Exactly solvable pieces for the spin-1/2 Heisenberg model on the line graph of the martini lattice, J = (1, 1, 1)

Spins 1/2 sit on the infinite line graph of the martini lattice (a site on each of its bonds, with two sites joined if those bonds meet). Its 2D cell has six sites (A1 to A3, B1 to B3), and A2(1,−1) is A2 shifted by (1,−1) cells. Each cell's twelve bonds form three symmetry classes:
class 1, J₁ = 1: A1–B1, A1–B2, A2–B1, A2–B3, A3–B2, A3–B3 (making hexagons)
class 2, J₂ = 1: B1–B2, B1–B3, B2–B3 (making triangles)
class 3, J₃ = 1: A1–A2(1,−1), A1–A3(0,−1), A2–A3(−1,0) (making triangles)
H = Σ J Sᵢ·Sⱼ counts each bond once, with ħ = 1. Bound the ground-state energy per site, e.

Decimal bounds are rounded outwards (lower ones down, upper ones up). Gaps and percentages come from the printed numbers.

Let cₖ be the mean of ⟨S·S⟩ over class k. The classes have 1, 1/2 and 1/2 bonds per site, so e = c₁ + (1/2)c₂ + (1/2)c₃. An operator inequality on a small piece, averaged over its symmetry copies, constrains c₁, c₂ and c₃ in any state. Minimizing e under such constraints gives a lower bound. A piece's sites are numbered as listed, and a sum of spins shares its letter with its quantum number.

Single bonds allow −3/4 ≤ c₁, c₂, c₃ ≤ 1/4, so e ≥ −3/2, with the optimum c = (−3/4, −3/4, −3/4).

Stars.
(a) On the four-arm star {A1, B1, B2, A3(0,−1), A2(1,−1)}, K = S₂+S₃+S₄+S₅ and T = S₁+K give S₁·K = (1/2)T(T+1) − (1/2)K(K+1) − 3/8, with minimum −3/2 at (K, T) = (2, 3/2) (next −1 at (1, 1/2), then 0 at (0, 1/2)). Its bonds 1–2, 1–3 (class 1) and 1–4, 1–5 (class 3) give 2c₁ + 2c₃ ≥ −3/2, which the last optimum's −3 violates.
(b) The four-arm star {B1, A1, A2, B2, B3} has the levels of (a). Its bonds 1–2, 1–3 (class 1) and 1–4, 1–5 (class 2) give 2c₁ + 2c₂ ≥ −3/2, which the last optimum's −3 violates.
By (a) and (b), e = (1/4)(2c₁ + 2c₃) + (1/4)(2c₁ + 2c₂) ≥ −3/8 − 3/8 = −3/4, now at c = (−1/4, −1/2, −1/2).

Simplices.
(c) On the triangle {A1, A3(0,−1), A2(1,−1)}, T = S₁+S₂+S₃ gives S₁·S₂ + S₁·S₃ + S₂·S₃ = (1/2)T(T+1) − 9/8, with minimum −3/4 at T = 1/2 (next 3/4 at 3/2). Its three bonds of class 3 give 3c₃ ≥ −3/4, which the last optimum's −3/2 violates.
(d) The triangle {A1, B1, B2} has the levels of (c). Its bonds 1–2, 1–3 (class 1) and 2–3 (class 2) give 2c₁ + c₂ ≥ −3/4, which the last optimum's −1 violates.
By (c) and (d), e = (1/6)(3c₃) + (1/2)(2c₁ + c₂) ≥ −1/8 − 3/8 = −1/2, now at c = (−1/4, −1/4, −1/4).

Complete multipartite pieces.
(e) On the square {A1, B3, B1, B2} (opposite corners first), K = S₁+S₂, L = S₃+S₄ and T = K+L give K·L = (1/2)T(T+1) − (1/2)L(L+1) − (1/2)K(K+1), with minimum −2 at (K, L, T) = (1, 1, 0) (next −1 at (1, 1, 1)). Its bonds 1–3, 1–4 (class 1) and 2–3, 2–4 (class 2) give 2c₁ + 2c₂ ≥ −2, which the last optimum's −1 satisfies.
They gain nothing, as c = (−1/4, −1/4, −1/4) still satisfies the one inequality kept for these pieces.

Pieces with weighted inner bonds gain nothing, as c = (−1/4, −1/4, −1/4) still satisfies all 29 inequalities kept for these pieces, which aren't listed here.

Trial states give upper bounds.
Point the spins in a plane, with A1 at 0°, A2 at 120°, A3 at 240°, B1 at 240°, B2 at 120°, B3 at 0° in every cell. Then c₁ = (1/4)cos 120°, c₂ = (1/4)cos 120° and c₃ = (1/4)cos 120°, so e ≤ −1/4 = −0.25.
Or isolate the bond {A1, A3(0,−1)} and the braced square {B1, B3, A2, B2}, repeated in every cell. Rotation-averaged ground states make all other bonds vanish. On {B1, B3, A2, B2}, K = S₃+S₄ and T = S₁+S₂+K give S₁·S₂ + S₁·K + S₂·K = (1/2)T(T+1) − (1/2)K(K+1) − 3/4, with minimum −7/4 at (K, T) = (1, 0). So e ≤ (−3/4 − 7/4)/6 = −5/12 < −0.4166.

Each row keeps the pieces above it, except in the last column. Gaps run from the exact fractions above to the −5/12 of the product of pieces, relative to its magnitude.
pieces added | inequalities kept for these pieces (the strongest for each left side) | e ≥ | gap | e ≥ from these and single bonds
single bonds | 6 | −1.5000 | 260% | −1.5000
stars | 9 | −0.7500 | 80% | −0.7500
simplices | 3 | −0.5000 | 20% | −0.5000
complete multipartite pieces | 1 | −0.5000 | 20% | −1.2500
pieces with weighted inner bonds | 29 | −0.5000 | 20% | −0.5000
The last column also rests on:
  2c₁ + c₂ + 3c₃ ≥ −3/2, from weights 1 (1–2, 1–3, 1–4, 1–5, 2–3, 4–5) on the bow tie {A1, B1, B2, A3(0,−1), A2(1,−1)}
  4c₁ + 2c₂ ≥ −3/2, from weights 1 (1–2, 1–3, 1–4, 1–5, 2–3, 4–5) on the bow tie {B1, A1, B2, A2, B3}
  for complete multipartite pieces, e = (1/2)c₁ + (1/2)c₃ + (1/4)(2c₁ + 2c₂) ≥ −3/8 − 3/8 − 1/2 = −5/4
  for pieces with weighted inner bonds, e = (1/6)(2c₁ + c₂ + 3c₃) + (1/6)(4c₁ + 2c₂) ≥ −1/4 − 1/4 = −1/2
Of the inequalities kept in all rows together, 35 aren't printed above, as no bound in the table needs them.

So −0.5000 ≤ e ≤ −0.4166. With e ≤ −5/12, single bonds and the lettered inequalities force −0.500 ≤ c₁ ≤ 0.084; −0.250 ≤ c₃ ≤ −0.083.